Cutting a C₂₄H₁₆ hydrocarbon with five hexagons into fragments: lower bounds in the Hubbard model

The molecule is C₂₄H₁₆, with the SMILES C=Cc1c(-c2ccccc2)cc2ccc3cccc4ccc1c2c34. Its 24 carbons, numbered in that order, have one π orbital each, and the 28 bonds are 1–2–…–10, 11–12–…–24, 3–22, 4–11, 5–10, 12–23, 15–24 and 19–24. The Hamiltonian is H = −t Σ hᵢⱼ + U Σ nᵢ↑nᵢ↓, where hᵢⱼ = Σσ (c†ᵢσ cⱼσ + h.c.) hops along a bond. Here t = 1 and U = 2, so energies are in units of t.

We bound E₀, the lowest energy of this finite lattice model with 24 π electrons, using interacting pieces of at most six atoms.

Bounds are rounded outwards (lower ones down, upper ones up), unless marked “about”. Gaps and percentages come from the printed numbers.

From above, the best determinant found, which breaks spin symmetry with |n↑ − n↓| up to 0.32, gives −21.359 and a matrix-product state of bond dimension 300 gives E₀ ≤ −22.919, with a hopping energy of −31.7. For a lower bound, put xᵢ = nᵢ − 1 and qᵢ = xᵢ²/2. Since Σxᵢ = 0, the on-site terms equal 2Σqᵢ. If H is cut into pieces, E₀ is at least the sum of their lowest eigenvalues, each taken over all electron numbers N and spins S (Anderson's bound).

Start with the bonds. Each term is shared equally among those of the 28 pieces that contain it. Like pieces share a row.

piece | how many | N, S | energy ≥
−h₁₂ + 2q₁ + q₂ | 1 | 2, 0 | −1.3861
−h₂₃ + q₂ + (2/3)q₃ | 11 | 2, 0 | −1.6263
−h₃₄ + (2/3)(q₃ + q₄) | 8 | 2, 0 | −1.6943
−h₆₇ + q₆ + q₇ | 8 | 2, 0 | −1.5616

So E₀ ≥ −1.3861 − 11×1.6263 − 8×1.6943 − 8×1.5616 = −45.3226. The pieces' ground states disagree: ⟨q₂⟩ is 0.162 in {1, 2} but 0.199 in {2, 3} (the symmetry-averaged trial state has 0.166). Moving a little of a term to the piece where it contributes the higher energy raises the sum.

The next table tunes the shares, then adds a free-electron piece that spans the whole graph (its minimum is −Σ|one-electron levels|), and then lets overlapping pieces trade terms Sᵢ·Sⱼ, xᵢxⱼ and longer hops that cancel in the sum. A piece that lies inside a larger one is dropped. A linking piece is a bond that those rings miss, with its neighbours if that makes at most six.

pieces | how many | atoms in each | equal | tuned | free piece | trades | gap/hopping energy | seconds
bonds | 28 | 2 | −45.33 | −45.28 | −30.35 | −30.35 | 23% | 5.3
stars (an atom and its neighbours) | 23 | 3–4 | −28.07 | −25.94 | −25.81 | −25.71 | 8.8% | 9.3
connected triples | 41 | 3 | −31.18 | −29.46 | −26.97 | −26.89 | 13% | 20
hexagons with linking pieces | 7 | 5–6 | −26.98 | −26.43 | −25.32 | −25.02 | 6.6% | 28
connected sets of four | 71 | 4 | −31.61 | −25.67 | −25.54 | −24.74 | 5.7% | 120
bonds with all their neighbours | 27 | 4–6 | −28.33 | −25.43 | −25.29 | −24.00 | 3.4% | 110

For the bonds with all their neighbours, the three steps remove 54%, 3% and 24% of the equal shares' gap. The connected sets of four end above the hexagons with linking pieces, although the latter have up to six atoms. Without the free piece, the tuned bonds do worse than simply dropping U, which gives about −33.36.

Here is a whole certificate on the hexagons with linking pieces, with the shares from the column “free piece” rounded. A piece's slack is its mean in the trial state less its bound.

piece | copies | N, S | energy ≥ | slack
−h₁₂ − 0.8h₂₃ − 0.3h₃₄ − 0.4h₃,₂₂ + 2(q₁ + q₂) + 2.1q₃ − 0.1q₄ + 0.6q₂₂ | 1 | 4, 0 or 6, 0 | −2.093 | 0.184
−0.3h₃₄ − 0.7h₄₅ − 0.4(h₄,₁₁ + h₅₆ + h₅,₁₀) − 0.1q₃ + 1.9(q₄ + q₅) + 0.4q₁₁ | 1 | tie, 4 to 8 electrons | −1.698 | 0.225
−0.3h₄,₁₁ − 0.4h₁₁,₁₂ − 0.2h₁₂,₂₃ − 0.1h₂₂,₂₃ + 0.2q₄ + 1.6q₁₁ + 1.1q₁₂ + 0.6q₂₃ | 1 | 5, 1/2 | −0.700 | 0.236
−0.4(h₅₆ + h₅,₁₀) − 0.9(h₆₇ + h₉,₁₀) − (h₇₈ + h₈₉) + 0.1q₅ + 2(q₆ + q₇ + q₈ + q₉ + q₁₀) | 1 | 6, 0 | −4.016 | 0.095
−0.5h₁₂,₁₃ − 0.1(h₁₂,₂₃ + h₂₃,₂₄) − 0.9h₁₃,₁₄ − 0.6h₁₄,₁₅ − 0.3h₁₅,₂₄ + 0.9(q₁₂ + q₂₄) + 2(q₁₃ + q₁₄) + 1.2q₁₅ + 0.3q₂₃ | 1 | 6, 0 | −1.912 | 0.407
−0.5(h₁₅,₁₆ + h₁₈,₁₉) − 0.9(h₁₆,₁₇ + h₁₇,₁₈) + 0.8q₁₅ + 2(q₁₆ + q₁₇ + q₁₈) + 0.9q₁₉ − 0.1q₂₄ | 1 | 5, 1/2 or 7, 1/2 | −2.309 | 0.285
−0.6(h₁₉,₂₀ + h₂₁,₂₂) − 0.3(h₁₉,₂₄ + h₂₂,₂₃ + h₂₃,₂₄) − 0.9h₂₀,₂₁ + 1.1(q₁₉ + q₂₃) + 2(q₂₀ + q₂₁) + 1.4q₂₂ + 1.2q₂₄ | 1 | 6, 0 | −2.280 | 0.556
−0.2(h₂₃ + h₅₆ + h₅,₁₀) − 0.4(h₃₄ + h₁₄,₁₅ + h₁₉,₂₀ + h₂₁,₂₂) − 0.6(h₃,₂₂ + h₁₁,₁₂ + h₂₂,₂₃ + h₂₃,₂₄) − 0.3(h₄₅ + h₄,₁₁) − 0.1(h₆₇ + h₉,₁₀ + h₁₃,₁₄ + h₁₆,₁₇ + h₁₇,₁₈ + h₂₀,₂₁) − 0.5(h₁₂,₁₃ + h₁₅,₁₆ + h₁₈,₁₉) − 0.7(h₁₂,₂₃ + h₁₅,₂₄ + h₁₉,₂₄) | 1 | free | −10.477 | 0.577

So E₀ ≥ −2.093 − 1.698 − 0.700 − 4.016 − 1.912 − 2.309 − 2.280 − 10.477 = −25.485. The slacks add up to 2.565, which is this certificate's gap up to rounding, and 22% of that lies in the free piece. The best entry in the table of all the cuts gives −24.00 ≤ E₀ ≤ −22.919.